XY triangular-lattice fragment of five spins with a mode that reaches one spin

With Pauli matrices X, Y, Z, and no cut-off on the quanta, whose energy is the unit,
H = h + a†a + gV(a + a†), g = 2,
h = X₁ + X₂ + X₃ + X₄ + X₅ + 0.5(X₁X₂ + Y₁Y₂ + X₂X₃ + Y₂Y₃ + X₂X₅ + Y₂Y₅ + X₃X₄ + Y₃Y₄ + X₃X₅ + Y₃Y₅),
V = X₂.
Enclose the lowest energy E.

Bounds are rounded outwards (lower ones down, upper ones up). Gaps come from the printed numbers.

h has the lowest level −4.178. With |A|² = A†A, dropping |a + gV|² leaves h − 4V² ≥ −8.179, where
V² = 1.
The bound ignores the commutators
C = [h, V] = −i(Y₁Z₂ + Z₂Y₃ + Z₂Y₅),
D = [V, C] = −2(Y₁Y₂ + Y₂Y₃ + Y₂Y₅),
C†C = 3 + 2(Y₁Y₃ + Y₁Y₅ + Y₃Y₅).

Eigenstates have ⟨[H, Va]⟩ = ⟨(C − V)a − gV²⟩ = 0. Adding cg times this and its adjoint turns the square into |a + g(1 − c)V − gcC|², and leaves h − g²[(1 + c²)V² − c(1 − c)D + c²C†C]. Its lowest level, a lower bound on E for any c, is at least −8.000 at c = 0.02, −7.938 at 0.03, −7.867 at 0.05, −8.032 at 0.1 and −8.689 at 0.15 (near the best of eleven values tried, 10 ms in all). For c = 0.05 the operator is
h − 4.01V² + 0.19D − 0.01C†C = −4.04 + X₁ + X₂ + X₃ + X₄ + X₅ + 0.5(X₁X₂ + X₂X₃ + X₂X₅ + X₃X₄ + Y₃Y₄ + X₃X₅) + 0.12(Y₁Y₂ + Y₂Y₃ + Y₂Y₅) − 0.02(Y₁Y₃ + Y₁Y₅) + 0.48Y₃Y₅.

The adiabatic bound works with the coordinate q = (a + a†)/2 instead. The zero-point energy of an oscillator of frequency κ gives a†a ≥ (1 − κ²)q² − (1 − κ)/2, and what is left can be minimized at each q. The lowest level of h + 4qV is concave in q, so it lies above its chords, and its slope is at most 4 in size. At q = −2.4, −2, …, 2.4 it is at least −13.246, −11.652, −10.06, −8.474, −6.899, −5.36, −4.179, −5.486, −7.06, −8.649, −10.242, −11.838, −13.434. With κ = 0.05 the worst piece is −3.858 − 3.99q + 0.9975q² − 0.475, at q ≈ 2.000, so E ≥ −8.323. A finer and wider grid gives −8.323 at κ = 0.05, and a coherent state at q = 2 gives E ≤ −7.837.

Ritz gives −5.466 with 1 quantum, −6.301 with 2, −7.217 with 4, −7.777 with 8 and −7.838107 with 16. From below, E ≥ x if every 32×32 pivot Fₙ = h + n − x − (n + 1)g²VFₙ₊₁⁻¹V is positive, where a completed square shows Fₙ ≥ n/2 for large n. With that and Ritz at 37 quanta, E is in [−7.8381185, −7.8381184] (0.1 s). Relative to the shift from h's level (≈ 3.66) the gaps are 9.3% (square), 0.79% (commutator) and 13% (adiabatic).

uncertified means | h | D | C†C
lowest level at c = 0 | −4.18 | 2.68 | 3.68
at c = 0.05 | −3.99 | 0.81 | 1.94
Ritz state, with ⟨a†a⟩ ≈ 4.0 | −3.86 | 0.18 | 1.71

As g varies, with the lower bounds on the left:
g | square | commutator (c) | adiabatic (κ) | E | coherent state
0.5 | −4.429 | −4.371 (0.2) | −4.517 (0.55) | [−4.321, −4.320] | −4.214
1 | −5.179 | −4.988 (0.15) | −5.316 (0.25) | [−4.898, −4.897] | −4.876
1.5 | −6.429 | −6.144 (0.1) | −6.573 (0.1) | [−6.103, −6.102] | −6.099
2 | −8.179 | −7.867 (0.05) | −8.323 (0.05) | [−7.839, −7.838] | −7.837
3 | −13.179 | −12.839 (0.03) | −13.324 (0.05) | [−12.827, −12.826] | −12.826
4 | −20.179 | −19.860 (0.02) | −20.322 (0) | [−19.822, −19.821] | −19.821